Ground-state phase diagram of the 3-state Potts model on the cubic lattice of linked octahedra

The infinite cubic lattice of linked octahedra consists of the integer points (x, y, z) with exactly two coordinates divisible by 3, with metric R² = x² + y² + z². Each site has one of 3 colours s, and H = Σ J δ(sᵢ, sⱼ), counting each pair once, with couplings labelled by symmetry class.

class | R² | example | pairs per site
1 | 1 | (1,0,0) to (2,0,0) | 1/2
2 | 2 | (1,0,0) to (0,1,0) | 2
3 | 4 | (−1,0,0) to (1,0,0) | 1/2

Bound the ground-state energy per site, E₀, for all real J₁, J₂ and J₃.

With spatial averages P = ⟨δ(sᵢ, sⱼ)⟩, the energy per site is E = (1/2)J₁P₁ + 2J₂P₂ + (1/2)J₃P₃. An inequality that holds in every state of a small cluster can be averaged over all the cluster's symmetry images. That makes it a linear constraint on these moments in any configuration, periodic or not. Below, a, b, c, … are the values on a cluster's sites, in order, and brackets give the classes of their pairs.

On the right triangle a (−1,0,0), b (1,0,0), c (0,1,0) [ac, bc in class 2; ab in 3], weights 1, 1, −1 give ⟨Σ N²⟩ = 3 − 4P₂ + 2P₃ ≥ 1, or L₁ = 1 − 2P₂ + P₃ ≥ 0. Here N is the total weight of the sites of one colour, and 3 integers with a given sum have the least Σ N² when as equal as possible.
On the 5-site cluster a (0,−1,0), b (−1,0,0), c (1,0,0), d (0,1,0), e (0,0,1) [ab, ac, ae, bd, be, cd, ce, de in 2; ad, bc in 3], unit weights give ⟨Σ N²⟩ = 5 + 16P₂ + 4P₃ ≥ 4+4+1, or L₂ = −1 + 4P₂ + P₃ ≥ 0.

These, with the obvious P₁ ≥ 0, 1 − P₁ ≥ 0, P₃ ≥ 0 and 1 − P₃ ≥ 0, enclose a polytope with 8 vertices. As E is linear, its least value at a vertex bounds E₀ from below.

vertex | k with Lₖ = 0 | P₁ | P₂ | P₃ | E
I | 1 | 1 | 1 | 1 | (J₁ + 4J₂ + J₃)/2
II | 2 | 1 | 0 | 1 | (J₁ + J₃)/2
III | 1 | 0 | 1/2 | 0 | J₂
IV | 2 | 0 | 1/4 | 0 | J₂/2
V | 1 | 1 | 1/2 | 0 | (J₁ + 2J₂)/2
VI | 2 | 1 | 1/4 | 0 | (J₁ + J₂)/2
VII | 1 | 0 | 1 | 1 | (4J₂ + J₃)/2
VIII | 2 | 0 | 0 | 1 | J₃/2

Periodic structures realize these:
I: colour 1 everywhere.
II: colour 1 at (0,1,0), (0,2,0); colour 2 at (1,0,0), (2,0,0); otherwise colour 3, with periods (3,0,0), (0,3,0), (0,0,3) (6-site cell).
III: colour 1 where x − y − z ≡ 1 mod 3; otherwise colour 2 (6-site cell).
IV: colour 1 at (2,0,0), (0,1,0); colour 2 at (0,2,0), (0,0,2); otherwise colour 3, with periods (3,0,0), (0,3,0), (0,0,3) (6-site cell).
V: colour 1 where x − y + z ≡ 1, 2 mod 6; otherwise colour 2 (12-site cell).
VI: colour 1 at (0,1,0), (0,2,0), (0,0,1), (0,0,2); colour 2 at (0,−1,0), (−1,0,0), (1,0,3), (0,1,3); otherwise colour 3, with periods (3,3,0), (3,0,3), (0,3,3) (12-site cell).
VII: colour 1 where x + y + z ≡ 0 mod 2; otherwise colour 2 (12-site cell).
VIII: colour 1 at (−1,0,0), (1,0,0), (0,2,0), (0,1,3); colour 2 at (0,0,−1), (2,0,0), (0,0,1), (1,0,3); otherwise colour 3, with periods (3,3,0), (3,0,3), (0,3,3) (12-site cell).

As all 8 are realized, the bound is always exact. A realized vertex is a ground state wherever no adjacent vertex (in brackets) is lower, for example:
II: J₂ ≥ 0 (I), J₂ ≥ J₃ (VI), J₁ ≤ 0 (VIII).
III: J₂ ≤ 0 (IV), J₁ ≥ 0 (V), 2J₂ + J₃ ≥ 0 (VII).
IV: J₂ ≥ 0 (III), J₁ ≥ 0 (VI), J₃ ≥ J₂ (VIII).
V: 2J₂ + J₃ ≥ 0 (I), J₁ ≤ 0 (III), J₂ ≤ 0 (VI).
VI: J₃ ≥ J₂ (II), J₁ ≤ 0 (IV), J₂ ≥ 0 (V).
VII: J₁ ≥ 0 (I), 2J₂ + J₃ ≤ 0 (III), J₂ ≤ 0 (VIII).
VIII: J₁ ≥ 0 (II), J₂ ≥ J₃ (IV), J₂ ≥ 0 (VII).

The last table starts from the box in which each moment has its own range, and admits the Lₖ by cluster size. It counts the region's vertices and those that a structure realizes. The searches whose results were kept took under 0.01 s, with candidate clusters and inequalities already listed.

inequalities | vertices | realized | relative volume
none | 8 | 4 | 1.60
up to 3 sites | 8 | 6 | 1.20
up to 5 sites | 8 | 8 | 1.00